Ground-state bootstrap of coupled anharmonic modes

On the whole of ℝ², with ħ = 1, H = ½(p_x² + p_y²) + V and
  V = 2x² + 0.1x⁴ − y² + 0.5y⁴ + 0.5xy − 0.5y.
Bound the ground energy E₀ on both sides.

Bounds, including derived ones, are rounded outwards (lower ones down, upper ones up). Widths, growth factors and percentages come from the printed numbers, and keep two significant digits.

The partial derivatives of V are
  V_x = 0.4x³ + 4x + 0.5y
  V_y = 2y³ + 0.5x − 2y − 0.5
Stationarity, ⟨[H, O]⟩ = 0, gives
  O = xp_x: ⟨p_x²⟩ = 0.4⟨x⁴⟩ + 4⟨x²⟩ + 0.5⟨xy⟩
  O = yp_y: ⟨p_y²⟩ = 2⟨y⁴⟩ + 0.5⟨xy⟩ − 2⟨y²⟩ − 0.5⟨y⟩
  O = p_x: 0.4⟨x³⟩ + 4⟨x⟩ + 0.5⟨y⟩ = 0
  O = p_y: 2⟨y³⟩ + 0.5⟨x⟩ − 2⟨y⟩ − 0.5 = 0
So E₀ = ⟨ε⟩, with ε = 0.3x⁴ + 1.5y⁴ + 4x² + xy − 2y² − 0.75y.

Every state has ⟨O†O⟩ ≥ 0, and the ground state also has ⟨O†[H, O]⟩ ≥ 0, as O cannot lower its energy. For O = ∂_x + W, with a polynomial W, these are ⟨P⟩ ≥ 0 and ⟨N⟩ ≥ 0, where
  P = xV_x + W² − W_x, N = ½V_xx − 2WV_x + 0.5|∇W|², and likewise in the other variables.

From below:
  O = ∂_x + 0.06 + 2x + 0.21y − 0.05y²: P₁ = 0.4x⁴ + 0.0025y⁴ − 0.2xy² − 0.021y³ + 8x² + 1.34xy + 0.0381y² + 0.24x + 0.0252y − 1.9964
  O = ∂_y − 0.57 + 0.2x + 0.37y + 0.48y²: P₂ = 2.2304y⁴ + 0.192xy² + 0.3552y³ + 0.04x² + 0.648xy − 2.4103y² − 0.228x − 1.8818y − 0.0451
  ε − 0.5P₁ − 0.5P₂ = 0.1x⁴ + 0.38355y⁴ + 0.004xy² − 0.1671y³ − 0.02x² + 0.006xy − 0.8139y² − 0.006x + 0.1783y + 1.02075
This equals 0.55 + vᵀGv, where the positive pivots of G's Gaussian elimination show that it is a sum of squares:
  v = (y², x², y, x, 1), G = [0.38355, 0, −0.08355, 0.002, −0.42; 0, 0.1, 0, 0, −0.017; −0.08355, 0, 0.0261, 0.003, 0.08915; 0.002, 0, 0.003, 0.014, −0.003; −0.42, −0.017, 0.08915, −0.003, 0.47075], pivots ≈ 0.38, 0.10, 0.0079, 0.012, 0.0072
Hence E₀ ≥ 0.55.

From above:
  O = ∂_x + 2.1x: N₃ = −1.68x⁴ − 16.2x² − 2.1xy + 4.205
  O = ∂_y + 2y: N₄ = −8y⁴ − 2xy + 11y² + 2y + 1
  −ε − 0.25N₃ − 0.2N₄ − 0.01V_x − 0.11V_y = 0.12x⁴ + 0.1y⁴ − 0.004x³ − 0.22y³ + 0.05x² − 0.075xy − 0.2y² − 0.095x + 0.565y − 1.19625
This equals −1.67 + vᵀGv:
  v = (y², x², y, x, 1), G = [0.1, 0, −0.11, 0, −0.2; 0, 0.12, 0, −0.002, −0.01; −0.11, 0, 0.2, −0.0375, 0.2825; 0, −0.002, −0.0375, 0.07, −0.0475; −0.2, −0.01, 0.2825, −0.0475, 0.47375], pivots ≈ 0.10, 0.12, 0.079, 0.052, 0.017
Hence E₀ ≤ 1.67.

Give weight 1 to x and y and weight 2 to each momentum. Both conditions, for all O up to a total weight, and stationarity, for products of two such O, form a semidefinite program in the moments. Its least and greatest ⟨H⟩ bound E₀, and its duals are checked exactly. The width between the bounds is relative to the zero-point energy, E₀ − min V ≈ 1.97.

constraints | free moments | lower | upper | width | seconds
⟨V⟩ with position moments only | 14 | −1.0669 | none | — | 0.02
weight 2, without ⟨O†[H, O]⟩ ≥ 0 | 11 | 0.56 | none | — | 0.03
weight 2 (8 operators) | 17 | 0.56 | 1.41 | 0.43 | 0.04
weight 3 (16 operators) | 35 | 0.877 | 1.01 | 0.068 | 0.1
weight 4 (30 operators) | 52 | 0.89920 | 0.9073 | 0.0041 | 0.4
weight 5 (50 operators) | 85 | 0.89945770 | 0.8994601 | 1.2×10⁻⁶ | 3
weight 6 (80 operators) | 115 | 0.89945828 | 0.89945829 | 5.1×10⁻⁹ | 13

Trial states give E₀ ≤ 0.9075 (Hartree product) and E₀ ≤ 0.89945829 (44 oscillator states a variable). The bootstrap's upper bound passes the first at weight 4.

With constraints left out at weight 4, each bound's distance from the opposite end of the best interval, [0.89945828, 0.89945829], grows by the factor in brackets:

restriction | lower | upper
momenta appear in no product | 0.868 (×120) | 1.41 (×65)
no O above weight 2 mixes variables | 0.89908 (×1.5) | 0.913 (×1.7)
⟨O†O⟩ only without momenta | 0.63 (×1000) | 1.14 (×31)
⟨O†[H, O]⟩ ≥ 0 only to weight 3, stationarity kept | 0.8912 (×32) | 0.999 (×13)
no O of weight 4 acts on x | 0.89915 (×1.2) | 0.913 (×1.7)

The same constraints bound other means. The further columns are uncertified.

mean of | certified at weight 4 | a loose optimum at weight 2, without ⟨O†[H, O]⟩ ≥ 0 | Hartree product state
x | [−0.0741, −0.0724] | −0.013 | −0.074
y | [0.621, 0.636] | 0.11 | 0.64
x² | [0.24968, 0.24987] | 0.26 | 0.25
y² | [0.817, 0.828] | 1.11 | 0.82
xy | [−0.0794, −0.0778] | −0.11 | −0.047
x⁴ | [0.18476, 0.18504] | 0.067 | 0.18
p_x² | [1.03368, 1.03382] | 1.01 | 1.04

The variance of x is at least 0.244, so the dipole sum rule makes its polarizability at least 4 × 0.244² ≥ 0.238. A Gaussian with variances 0.24 and 0.3, centred at (−0.08, 0.69), gives E₀ ≤ 0.9767, above the best upper bound by 3.9% of the zero-point energy. The harmonic approximation min V + ½Σω, with min V ≈ −1.067 and ω ≈ 1.97, 2.38, gives 1.108, which is provably too high.